Casimir bounds for a Heisenberg magnet on an infinite chain with third-neighbour bonds

Site i has spin sᵢ and spin vector Sᵢ (ħ = 1). H is the sum of h over all shifts of the site numbers. Enclose the ground-state energy per site, e₀, for
  (a) h = S₁·S₂ + S₁·S₄, with all spins 5/2
  (b) h = 2S₁·S₂ + S₁·S₄, with all spins 3/2
  (c) h = 2S₁·S₂ + 3S₁·S₄, with all spins 2
  (d) h = 2S₁·S₂ + 3S₁·S₄, with all spins 1

(a) Giving each term its own lowest eigenvalue, e₀ ≥ −35/2. Larger blocks can do better, and the addition of angular momenta solves some of them. Translates of a term count as the same term.

If the spins of two groups of sites add up to p ≥ q, the scalar product of their spin vectors is at least −q(p + 1). Allowing stars (a site with some of its neighbours), write h as the sum of the left sides in
  (1/2)S₄·(S₁ + S₃ + S₅ + S₇) ≥ −(1/2)·(5/2)·11 = −55/4
The shared terms add up: (1/2)·2 = 1 for S₁·S₄, S₁·S₂. So e₀ ≥ −55/4 = −13.75. Allowing bipartite blocks (two groups with every bond between them) gains nothing.

For an upper bound, take the state, repeated every two sites, with
  S₁ᶻ = −5/2, S₂ᶻ = 5/2
A bond between separate factors of the state gives ⟨Sᵢᶻ⟩⟨Sⱼᶻ⟩. Two cells give e₀ ≤ [(−5/2)·(5/2) + (−5/2)·(5/2) + (5/2)·(−5/2) + (5/2)·(−5/2)]/2 = −25/2 = −12.5.

Hence −13.75 ≤ e₀ ≤ −12.5, a gap of 10% of the trial energy's depth below the spectrum's mean (at 0).

(b) Term by term, e₀ ≥ −45/4.

Allowing stars, write h as the sum of the left sides in
  (1/2)S₂·(S₁ + S₃) ≥ −(1/2)·(3/2)·4 = −3
  (1/2)S₄·(S₁ + S₃ + S₅ + S₇) ≥ −(1/2)·(3/2)·7 = −21/4
Here (1/2)·2 + (1/2)·2 = 2 for S₁·S₂; (1/2)·2 = 1 for S₁·S₄. So e₀ ≥ −33/4 = −8.25. Allowing bipartite blocks gains nothing.

For an upper bound, take the state, repeated every two sites, with
  S₁ᶻ = −3/2, S₂ᶻ = 3/2
Two cells give e₀ ≤ [2·(−3/2)·(3/2) + (−3/2)·(3/2) + 2·(3/2)·(−3/2) + (3/2)·(−3/2)]/2 = −27/4 = −6.75.

Hence −8.25 ≤ e₀ ≤ −6.75, a gap of 22% of the trial energy's depth below the spectrum's mean (at 0).

(c) Term by term, e₀ ≥ −30.

Allowing stars, write h as the sum of the left sides in
  (1/2)S₄·(S₁ + S₇) ≥ −(1/2)·2·5 = −5
  S₄·(S₁ + S₃ + S₅ + S₇) ≥ −2·9 = −18
Here (1/2)·2 + 1·2 = 3 for S₁·S₄; 1·2 = 2 for S₁·S₂. So e₀ ≥ −23. Allowing bipartite blocks gains nothing.

For an upper bound, take the state, repeated every two sites, with
  S₁ᶻ = −2, S₂ᶻ = 2
Two cells give e₀ ≤ [2·(−2)·2 + 3·(−2)·2 + 2·2·(−2) + 3·2·(−2)]/2 = −20.

Hence −23 ≤ e₀ ≤ −20, a gap of 15% of the trial energy's depth below the spectrum's mean (at 0).

(d) Term by term, e₀ ≥ −10.

Allowing stars, write h as the sum of the left sides in
  (1/2)S₄·(S₁ + S₇) ≥ −(1/2)·1·3 = −3/2
  S₄·(S₁ + S₃ + S₅ + S₇) ≥ −1·5 = −5
Here (1/2)·2 + 1·2 = 3 for S₁·S₄; 1·2 = 2 for S₁·S₂. So e₀ ≥ −13/2 = −6.5. Allowing bipartite blocks gains nothing.

For an upper bound, take the state, repeated every two sites, with
  S₁ᶻ = −1, S₂ᶻ = 1
Two cells give e₀ ≤ [2·(−1) + 3·(−1) + 2·(−1) + 3·(−1)]/2 = −5.

Hence −6.5 ≤ e₀ ≤ −5, a gap of 30% of the trial energy's depth below the spectrum's mean (at 0). A ring of 8 sites gives −6.282 (uncertified).